Spectral gap of a quantum graph with 14 vertices and 16 wires

The wires are BH, DJ, IN of length 1; FM, HI of length 2; AK, BD, DL, GJ, IJ of length 3; AB, AC, CE, CF, FG, GH of length 4. The Hamiltonian is −d²/dx², with ψ continuous and outgoing slopes that add up to zero at each vertex, so λ₁ = 0. Bound the gap λ₂. Then enclose the next levels.

Bounds are rounded outwards (lower ones down, upper ones up). Percentages and ratios come from the printed bounds.

Cutting AK, CE, DL, FM or IN disconnects the graph, so rearrangement compares it only with an interval of the same length 46 (Nicaise): λ₂ ≥ π²/2116 ≥ 0.00466.

From above, take ψ linear on each wire, with A = 4, B = −4, C = 8, D = −6, E = 11, F = 4, G = −3, H = −5, I = −6, J = −6, K = 5, L = −7, M = 4, N = −6.

wire | ℓ | ∫ψ′² | ∫ψ | ∫ψ²
AB | 4 | 16 | 0 | 64/3
AC | 4 | 4 | 24 | 448/3
AK | 3 | 1/3 | 27/2 | 61
BD | 3 | 4/3 | −15 | 76
BH | 1 | 1 | −9/2 | 61/3
CE | 4 | 9/4 | 38 | 364
CF | 4 | 4 | 24 | 448/3
DJ | 1 | 0 | −6 | 36
DL | 3 | 1/3 | −39/2 | 127
FG | 4 | 49/4 | 2 | 52/3
FM | 2 | 0 | 8 | 32
GH | 4 | 1 | −16 | 196/3
GJ | 3 | 3 | −27/2 | 63
HI | 2 | 1/2 | −11 | 182/3
IJ | 3 | 0 | −18 | 108
IN | 1 | 0 | −6 | 36
all | 46 | 46 | 0 | 4160/3

Its mean is zero, so λ₂ ≤ 46/(4160/3) = 69/2080 ≤ 0.03318.

On all such functions, ∫ψ′² − 0.03∫ψ² has the diagonal (0.7233, 1.503, 0.63, 1.597, 0.21, 0.9, 0.7233, 1.68, 1.773, 1.597, 0.3033, 0.3033, 0.48, 0.99) and the off-diagonals −1.005 for ℓ = 1, −0.51 for ℓ = 2, −0.3483 for ℓ = 3 and −0.27 for ℓ = 4. Of its pivots 0.723, 1.40, 0.522, 1.51, 0.070, 0.482, 0.572, 0.659, 1.38, 0.151, −1.31, 0.159, 0.293, 0.093, one is negative, so these functions' gap exceeds 0.03. The rest of a general ψ vanishes at the vertices, adds its energy without a cross term, and costs at least π²/16. By Cauchy–Schwarz, 1/λ₂ ≤ 1/0.03 + 16/π², so λ₂ ≥ 0.02860. Dividing the wires into equal elements, the same two arguments give:

length | nodes | lower | upper | width/upper | time
1 | 44 | 0.03182 | 0.03193 | 0.34% | 2 ms
1/2 | 90 | 0.031838 | 0.031864 | 0.082% | 6 ms
1/4 | 182 | 0.0318416 | 0.0318481 | 0.020% | 20 ms
1/8 | 366 | 0.0318424 | 0.0318442 | 0.0057% | 0.1 s

On a wire of length ℓ, a solution of energy k² is fixed by its end values, which allows an exact count. The number of levels below k² is Σ⌊kℓ/π⌋ plus the number of negative Gaussian pivots of the vertex matrix with diagonal Σ cot kℓ and off-diagonals −1/sin kℓ.

Here every kℓ is below π, so only the pivots count.

k | pivots, A to N | count
0.17844 | 4.00, 7.80, 2.84, 8.42, 0.331, 2.12, 2.90, 2.93, 7.11, −1.59, 10.1, 0.755, 1.48, 0.00044 | 1
0.17845 | 4.00, 7.80, 2.84, 8.42, 0.331, 2.12, 2.89, 2.93, 7.11, −1.60, 10.1, 0.755, 1.48, −0.00036 | 2

The count alone gives 0.0318408 ≤ λ₂ ≤ 0.0318445, and its lower bound is 6.8 times the first one. The elements' best lower and upper bounds are sharper, so in all 0.0318424 ≤ λ₂ ≤ 0.0318442.

The same count encloses the next levels, here beside Friedlander's lower bound (nπ/92)² and the levels ((n − 1)π/46)² of an interval, which are no bound in general.

n | Friedlander | interval | lower | upper
3 | 0.0104 | 0.0187 | 0.06465 | 0.06466
4 | 0.0186 | 0.0420 | 0.1049 | 0.1050
5 | 0.0291 | 0.0746 | 0.1586 | 0.1587
6 | 0.0419 | 0.117 | 0.2327 | 0.2328
7 | 0.0571 | 0.168 | 0.2804 | 0.2806
8 | 0.0746 | 0.229 | 0.3193 | 0.3194
9 | 0.0944 | 0.299 | 0.4184 | 0.4185
10 | 0.116 | 0.378 | 0.4919 | 0.4920
11 | 0.141 | 0.466 | 0.5949 | 0.5950
12 | 0.167 | 0.564 | 0.6710 | 0.6712